A stack of four layers of electrons and holes

Fermions with the Coulomb interaction fill parallel planes, each with density 1/(πr_s²) and a neutralizing background in that plane, with no tunnelling. In Hartree units, we bound the ground-state energy per particle, ε, for d = 0.8, 2 and 4.

Layer | Height z | Charge | r_s | Flavours | Principal masses
1 | 0 | −1 | 3 | 4 | 5, 10
2 | d | 1 | 1.5 | 2 | 2, 8
3 | 3d | 1 | 2 | 2 | 1, 9
4 | 4d | 1 | 2 | 2 | 0.5, 2

Bounds on ε are rounded outwards (lower ones down, upper ones up). Gaps and the trial's gain come from the printed numbers.

A layer with ν flavours has kinetic energy at least t = 1/(ν m r_s²), and its Fermi sea has the exchange energy −8/(3π√ν r_s), with m the masses' geometric mean and exchange reduced by the ellipse. From above, each layer is independently a sea, a polarized sea or a crystal (a polarized determinant of Gaussians on a triangular lattice). Let x be its share of the particles.

Layer | Share x | t | Exchange | Best state | Kinetic | Potential
1 | 4/38 | 0.00393 | −0.140 | crystal | 0.0394 | −0.3377
2 | 16/38 | 0.05556 | −0.388 | polarized | 0.1111 | −0.5493
3 | 9/38 | 0.04167 | −0.279 | polarized | 0.0833 | −0.3945
4 | 9/38 | 0.12500 | −0.291 | sea | 0.1250 | −0.2913
So Σxt = 0.06328 and ε ≤ −0.328.

From below (Onsager, Lieb–Narnhofer), smear each charge of layer i, and its background, over a ball of radius Rᵢ, and let zᵢⱼ be the layers' distances. By Newton's theorem that can only lower repulsion, and leaves attraction alone if Rᵢ + Rⱼ ≤ zᵢⱼ. The smeared energy is positive, once the self-energies 3x/(5R) are added. A sheet's potential is −2πn|z|, so unsmearing the backgrounds costs xᵢ⟨|zᵢⱼ + h − h′| − zᵢⱼ⟩/r_s,j² for each ordered pair of layers, h and h′ being heights in their balls. Within a layer that's 18xR/(35r_s²). For hollow shells 3/5 and 18/35 become 1/2 and 2/3.

d = 0.8 | 1 | 2 | 3 | 4
R | 0.28 | 0.52 | 1.6 | 1.63
R/r_s | 0.093 | 0.35 | 0.80 | 0.82
self-energy | 0.22556 | 0.48583 | 0.08882 | 0.08718
own background | 0.00168 | 0.05005 | 0.04872 | 0.04964
Opposite charges about touch for 1–2 (0.28 + 0.52 ≤ 0.8). The overlap 3–4 (1.6 + 1.63 > 0.8) costs 0.03055 and 2–3 (0.52 + 1.6 > 1.6) costs 0.00034. So ε ≥ 0.06328 − 0.88739 − 0.15009 − 0.03089, which certifies −1.006.

d = 2 | 1 | 2 | 3 | 4
R | 0.83 | 1.17 | 1.93 | 1.93
R/r_s | 0.28 | 0.78 | 0.97 | 0.97
self-energy | 0.07609 | 0.21592 | 0.07363 | 0.07363
own background | 0.00499 | 0.11260 | 0.05877 | 0.05877
Opposite charges about touch for 1–2 (0.83 + 1.17 ≤ 2). The overlap 3–4 (1.93 + 1.93 > 2) costs 0.00499. So ε ≥ 0.06328 − 0.43927 − 0.23513 − 0.00499, which certifies −0.617.

d = 4 | 1 | 2 | 3 | 4
R | 2.42 | 1.58 | 2.16 | 2.16
R/r_s | 0.81 | 1.1 | 1.1 | 1.1
self-energy | 0.02610 | 0.15989 | 0.06579 | 0.06579
own background | 0.01456 | 0.15206 | 0.06577 | 0.06577
Opposite charges about touch for 1–2 (2.42 + 1.58 ≤ 4). The overlap 3–4 costs less than 0.00001. So ε ≥ 0.06328 − 0.31757 − 0.29816 − 0.00001, which certifies −0.553.

ε ≥ | d = 0.8 | d = 2 | d = 4
equal shells | −1.272 (R = 0.4) | −0.649 (R = 1) | −0.588 (R = 1.54)
unequal shells | −0.916 | −0.612 | −0.575
unequal balls | −1.006 | −0.617 | −0.553
best gap/0.391, the trial's gain over Σxt | 150% | 73% | 58%